Ground-state bootstrap of a circuit of five Josephson junctions on three islands

Superconducting islands 1, 2 and 3 and the ground, 0, are joined by the junctions 1–0, 1–2 (flux phase π), 1–3, 2–0 and 2–3. A junction of the default area, 1, has capacitance C and Josephson energy 6, in units of e²/2C. A further capacitance C joins each of 1–2 and 2–3. H = 4nᵀc⁻¹n + V, where c is the capacitance matrix in units of C, nⱼ = −i ∂/∂φⱼ counts Cooper pairs, with no cut-off, and
  V = −6 cos φ₁ − 6 cos φ₂ − 6 cos(φ₁ − φ₃) + 6 cos(φ₁ − φ₂) − 6 cos(φ₂ − φ₃).
Bound the ground energy E₀ on both sides.

Bounds, including derived ones, are rounded outwards (lower ones down, upper ones up). Gaps and growth factors come from the printed numbers.

Here c = [4, −2, −1; −2, 5, −2; −1, −2, 3], so the charging energy is (44n₁² + 64n₁n₂ + 72n₁n₃ + 44n₂² + 80n₂n₃ + 64n₃²)/19. The ground state is invariant under (φ₁, φ₂, φ₃) → (−φ₁, −φ₂, −φ₃). For an angle θ, write i[H, θ] = 2κm with [θ, m] = i, and V′ = i[m, V]. The stationarity of m sin tθ is the recursion 2κt⟨m cos tθ m⟩ = ⟨V′ sin tθ⟩ − ½κt³⟨cos tθ⟩. For instance, at t = 1:
  θ = φ₁: κ = 44/19, m = (11n₁ + 8n₂ + 9n₃)/11, V′ = (66 sin φ₁ + 48 sin φ₂ + 12 sin(φ₁ − φ₃) − 18 sin(φ₁ − φ₂) − 6 sin(φ₂ − φ₃))/11
    ⟨m cos θ m⟩ = (627 − 242⟨cos φ₁⟩ − 171⟨cos φ₂⟩ + 114⟨cos φ₃⟩ − 627⟨cos 2φ₁⟩ − 456⟨cos(φ₁ + φ₂)⟩ + 456⟨cos(φ₁ − φ₂)⟩ − 114⟨cos(2φ₁ − φ₃)⟩ + 171⟨cos(2φ₁ − φ₂)⟩ + 57⟨cos(φ₁ + φ₂ − φ₃)⟩ − 57⟨cos(φ₁ − φ₂ + φ₃)⟩)/968
  θ = φ₁ − φ₃: κ = 36/19, m = (2n₁ − 2n₂ − 7n₃)/9, V′ = (4 sin φ₁ − 4 sin φ₂ + 18 sin(φ₁ − φ₃) − 8 sin(φ₁ − φ₂) + 10 sin(φ₂ − φ₃))/3
    ⟨m cos θ m⟩ = (171 + 38⟨cos φ₃⟩ − 54⟨cos(φ₁ − φ₃)⟩ + 95⟨cos(φ₁ − φ₂)⟩ − 76⟨cos(φ₂ − φ₃)⟩ − 38⟨cos(2φ₁ − φ₃)⟩ + 38⟨cos(φ₁ + φ₂ − φ₃)⟩ − 38⟨cos(φ₁ − φ₂ − φ₃)⟩ − 171⟨cos(2φ₁ − 2φ₃)⟩ + 76⟨cos(2φ₁ − φ₂ − φ₃)⟩ − 95⟨cos(φ₁ + φ₂ − 2φ₃)⟩)/216

For a real periodic F, H is the local energy ε = (H exp F)/exp F plus a positive form in the operators ∂ⱼ − ∂ⱼF. Take
  F = 0.8 cos φ₁ + 0.8 cos φ₂ + 0.9 cos(φ₁ − φ₃) − 0.7 cos(φ₁ − φ₂) + 1.1 cos(φ₂ − φ₃)
  ∂₁F = −0.8 sin φ₁ − 0.9 sin(φ₁ − φ₃) + 0.7 sin(φ₁ − φ₂)
  ∂₂F = −0.8 sin φ₂ − 0.7 sin(φ₁ − φ₂) − 1.1 sin(φ₂ − φ₃)
  ∂₃F = 0.9 sin(φ₁ − φ₃) + 1.1 sin(φ₂ − φ₃)
  ε = (−3278 − 3604 cos φ₁ − 3604 cos φ₂ − 464 cos φ₃ + 704 cos 2φ₁ + 1024 cos(φ₁ + φ₂) − 3772 cos(φ₁ − φ₃) + 2846 cos(φ₁ − φ₂) + 704 cos 2φ₂ − 3656 cos(φ₂ − φ₃) + 288 cos(2φ₁ − φ₃) − 336 cos(2φ₁ − φ₂) − 464 cos(φ₁ + φ₂ − φ₃) + 176 cos(φ₁ − φ₂ + φ₃) + 288 cos(φ₁ − φ₂ − φ₃) − 336 cos(φ₁ − 2φ₂) + 176 cos(2φ₂ − φ₃) + 729 cos(2φ₁ − 2φ₃) − 504 cos(2φ₁ − φ₂ − φ₃) + 294 cos(2φ₁ − 2φ₂) + 990 cos(φ₁ + φ₂ − 2φ₃) − 308 cos(φ₁ − 2φ₂ + φ₃) + 847 cos(2φ₂ − 2φ₃))/950
A sum of squares proves ε ≥ −12.43, so E₀ ≥ −12.43.

At level L, an operator O combines products of up to L of V's exponentials, and of up to L − 1 with one nⱼ. Every state has ⟨O†O⟩ ≥ 0, and the ground state is stationary and has ⟨O†[H, O]⟩ ≥ 0 too. The least and greatest ⟨H⟩ that they allow bound E₀, by exactly checked semidefinite duals. The gap is from the lower bound to the best trial energy, relative to the zero-point energy, E₀ − min V ≈ 6.44.

L | operators | lower, from ⟨O†O⟩ alone | lower | upper | gap | seconds
1 | 14 | −12.35 | −12.14 | none | 0.091 | 0.1
2 | 78 | −11.595 | −11.570 | −9.03 | 0.0020 | 14

Trial states give E₀ ≤ −9.00 (a product state) and E₀ ≤ −11.557 (all |nⱼ| ≤ 9). With constraints left out at level 2:

restriction | lower | distance from the best trial energy grows by
only multiples of one term's angle | −11.583 | ×2.0
⟨O†[H, O]⟩ ≥ 0 only at level 1, stationarity kept | −11.594 | ×2.8
no product of two exponentials | −11.624 | ×5.2

The constraints bound other means too. The last two columns are uncertified.

mean of | certified at level 2, with ⟨H⟩ ≤ the trial energy | an optimum of ⟨O†O⟩ ≥ 0 at level 1 | product state
cos φ₁ | [0.7415, 0.7494] | 0.70 | 0.78
cos(φ₁ − φ₂) | [0.587, 0.601] | 0.40 | 0.61
cos(φ₁ − φ₃) | [0.7487, 0.7572] | 0.71 | 0.61
cos φ₂ | [0.7415, 0.7494] | 0.70 | 0.78

The mean of 6 cos(φ₁ − φ₂) is provably positive, so that term is frustrated. O = −0.2 sin φ₁ + 0.2 sin φ₂ − 0.3 sin(φ₁ − φ₃) − sin(φ₁ − φ₂) + 0.6 sin(φ₂ − φ₃) has zero mean, ⟨O[H, O]⟩ ≤ 1.881 and ⟨O²⟩ ≥ 1.371, so E₁ − E₀ ≤ 1.372 (diagonalization gives 1.220). With a flux phase of π on junction 2–3 instead, level 2 and a trial state put E₀ in [−13.8268, −13.8211], lower by at least 2.25.